14 spin-polarized electrons on Haldane's sphere at 2l = 26 with Coulomb repulsion in the n = 1 level

N = 14 spin-polarized electrons share the 27 orbitals of one Landau level on a sphere, a finite shell with l = 13. That is one flux quantum above the value 2l = 2 N − 3 of the Moore–Read ν = 1/2 state. With n_m the number of pairs of angular momentum 2l − m (m odd), and Haldane's pseudopotentials V_m as coefficients,
H = 0.4602 n₁ + 0.3595 n₃ + 0.2699 n₅ + 0.2297 n₇ + 0.2058 n₉ + 0.1898 n₁₁ + 0.1785 n₁₃ + 0.1702 n₁₅ + 0.1641 n₁₇ + 0.1596 n₁₉ + 0.1564 n₂₁ + 0.1543 n₂₃ + 0.1532 n₂₅.
These are the rounded values for 1/r (in units of e²/εℓ) in the n = 1 Landau level, with r the chord in magnetic lengths ℓ and radius √12. There is no neutralizing background. Bound the ground-state energy E.

Bounds are rounded outwards (lower ones down, upper ones up), and the certificate's constant down. Gaps come from the printed numbers, and the shares of the excess are rounded to sum to 100%.

The 13 numbers n_m ≥ 0 sum to 91. Spread evenly over the pair states they give 23.728, the mean energy of all 2.0×10⁷ states. The occupations 001111111000000000111111100 of the L_z orbitals give E ≤ 22.902. An unrestricted determinant (0.3 s) gives E ≤ 22.865. The best vector in 381,676 occupation states (110 s) gives E ≤ 22.698. Gaps to the best upper bound are given as shares of the 1.030 gained below that mean.

Minimizing ⟨H⟩ over mean n_m, under conditions that every state obeys, bounds E from below. The rank-k density multipole has the square G_k = 14 + 2 Σ R_k(m) n_m ≥ 0, where the 6j symbol in R_k(m) = 27(−1)^m{13 13 26−m; 13 13 k} makes it a polynomial in x = (26 − m)(27 − m)/364 − 1: R₁ = x, R₂ = (1092 x² + 3 x − 364)/725. The 13 holes form h_m = n_m − (1/27) w_m ≥ 0 pairs in a channel of w_m states, so n₁ ≥ 17/9, n₃ ≥ 47/27, n₅ ≥ 43/27 and so on.
With G₁ alone, the minimum 19.609 has n₇ ≈ 36.89 and n₉ ≈ 54.11, where R₁ ≈ 0.044, −0.159 and G₁ = 0. Dually, with rounded multipliers, every V_m ≥ 0.2245 + 0.1176 R₁, and Σ R_k n_m ≥ −7, so E ≥ 91·0.2245 − 7·0.1176 ≥ 19.606.
With G₁ and G₂ alone, the minimum 21.342 has n₅ ≈ 52.95, n₇ ≈ 15.98 and n₂₅ ≈ 22.08, where R₂ ≈ −0.392, −0.499, 0.984 and G₁ = G₂ = 0. Dually, again with rounded multipliers, every V_m ≥ 0.2504 + 0.1523 R₁ + 0.0550 R₂, so E ≥ 91·0.2504 − 7·0.2073 ≥ 21.335.
With G₁, …, G₃ alone, the minimum 22.280 has n₁ ≈ 8.26, n₅ ≈ 44.84, n₁₅ ≈ 25.70 and n₁₇ ≈ 12.20, where R₃ ≈ 0.049, −0.364, 0.314, 0.068 and G₁ = G₂ = G₃ = 0.
With G₁, …, G₄ alone, the minimum 22.319 has n₁ ≈ 9.23, n₅ ≈ 38.87, n₇ ≈ 5.73, n₁₅ ≈ 33.61 and n₂₅ ≈ 3.57, where R₄ ≈ −0.256, 0.111, 0.370, −0.430, 0.945 and G₁ = G₂ = G₃ = G₄ = 0.
Each row gives the bound, and the multipole that its minimum violates most, both from unrounded n_m.
conditions | E ≥ | gap | worst multipole | time
G_k, k ≤ 1 | 19.609 | 300% | G₂ = −73 | <1 ms
G_k, k ≤ 2 | 21.342 | 132% | G₃ = −70 | <1 ms
G_k, k ≤ 3 | 22.280 | 41% | G₇ = −29 | 1 ms
G_k, k ≤ 4 | 22.319 | 37% | G₇ = −41 | 2 ms
G_k, k ≤ 5 | 22.319 | 37% | G₇ = −41 | 2 ms
G_k, k ≤ 6 | 22.319 | 37% | G₇ = −41 | 2 ms
G_k, k ≤ 8 | 22.383 | 31% | G₁₄ = −19 | 3 ms
G_k, k ≤ 10 | 22.409 | 28% | G₁₃ = −16 | 5 ms
G_k, k ≤ 12 | 22.409 | 28% | G₁₃ = −16 | 5 ms
G_k, k ≤ 16 | 22.430 | 26% | all ≥ 0 | 10 ms
all G_k, holes | 22.431 | 26% | all ≥ 0 | 20 ms
Onsager's choice, subtracting the potential's own multipole expansion, gives 21.186 (gap 147%).

A rounded certificate for the full linear program subtracts
0.0974 G₁ + 0.0502 G₂ + 0.015 G₃ + 0.0044 G₆ + 0.0065 G₇ + 0.0044 G₈ + 0.0005 G₉ + 0.001 G₁₃ + 0.002 G₁₄ + 0.0017 G₁₅ + 0.0018 h₁₃ + 0.0013 h₂₁
from H, leaving the constant −2.56108 and pair energies ≥ 0.27457. So E ≥ 91·0.27457 − 2.56108 ≥ 22.424. The best trial state's excess of 0.274 over that sits, by unrounded values, in G₃ (19%), G₂ (18%), G₇ (17%), G₆ (13%), G₈ (13%) and G₁₄ (4%), with the other 16% in smaller terms. The unrounded certificate, which isn't printed, proves the stronger 22.431.

For cubic O, O†O + OO† has no three-body part, so it constrains the n_m too. Its positivity for O = a†a†a† (T1: 35 blocks up to 5×5, 70 ms) gives 22.542 (gap 15%). Adding O = a†a†a (T2: 39 blocks up to 13×13, 0.2 s) gives 22.622 (gap 7.4%). In all, 22.622 ≤ E ≤ 22.698, with the lower bound from the run with T2, whose own certificate isn't printed.

The mean n_m for m ≤ 19 at each optimum, and the structure factor from all the unrounded n_m (uncertified):
m | x | spread evenly | linear program | + T1, T2 | best trial
1 | 0.79 | 13.22 | 10.52 | 9.95 | 9.47
3 | 0.52 | 12.19 | 1.89 | 7.72 | 10.10
5 | 0.27 | 11.15 | 27.48 | 16.76 | 14.43
7 | 0.04 | 10.11 | 7.40 | 12.63 | 12.34
9 | −0.16 | 9.07 | 10.70 | 9.75 | 9.61
11 | −0.34 | 8.04 | 7.49 | 7.41 | 7.76
13 | −0.50 | 7.00 | 1.00 | 5.83 | 6.43
15 | −0.64 | 5.96 | 5.78 | 5.16 | 5.50
17 | −0.75 | 4.93 | 7.39 | 4.80 | 4.86
19 | −0.85 | 3.89 | 8.70 | 4.18 | 4.12
G_k/14 for k = 1, …, 12, linear program: 0, 0, 0, 1.25, 1.86, 0, 0, 0, 0, 2.17, 1.44, 1.14.
+ T1, T2: 0.00, 0.05, 0.15, 1.30, 0.93, 0.46, 0.29, 0.44, 0.69, 0.91, 0.88, 0.71.
Best trial: 0.0008, 0.07, 0.24, 1.06, 0.86, 0.60, 0.50, 0.58, 0.67, 0.73, 0.68, 0.61.

Adding ⟨H⟩ ≤ 22.698 and extremizing each quantity proves that every ground state has 7.48 ≤ ⟨n₁⟩ ≤ 11.71, 5.63 ≤ ⟨n₃⟩ ≤ 14.26, 4.56 ≤ ⟨G₄⟩ ≤ 26.07 and G₁ ≤ 0.803. As L(L + 1) = 182 G₁, its angular momentum is L ≤ 11, out of a possible 91.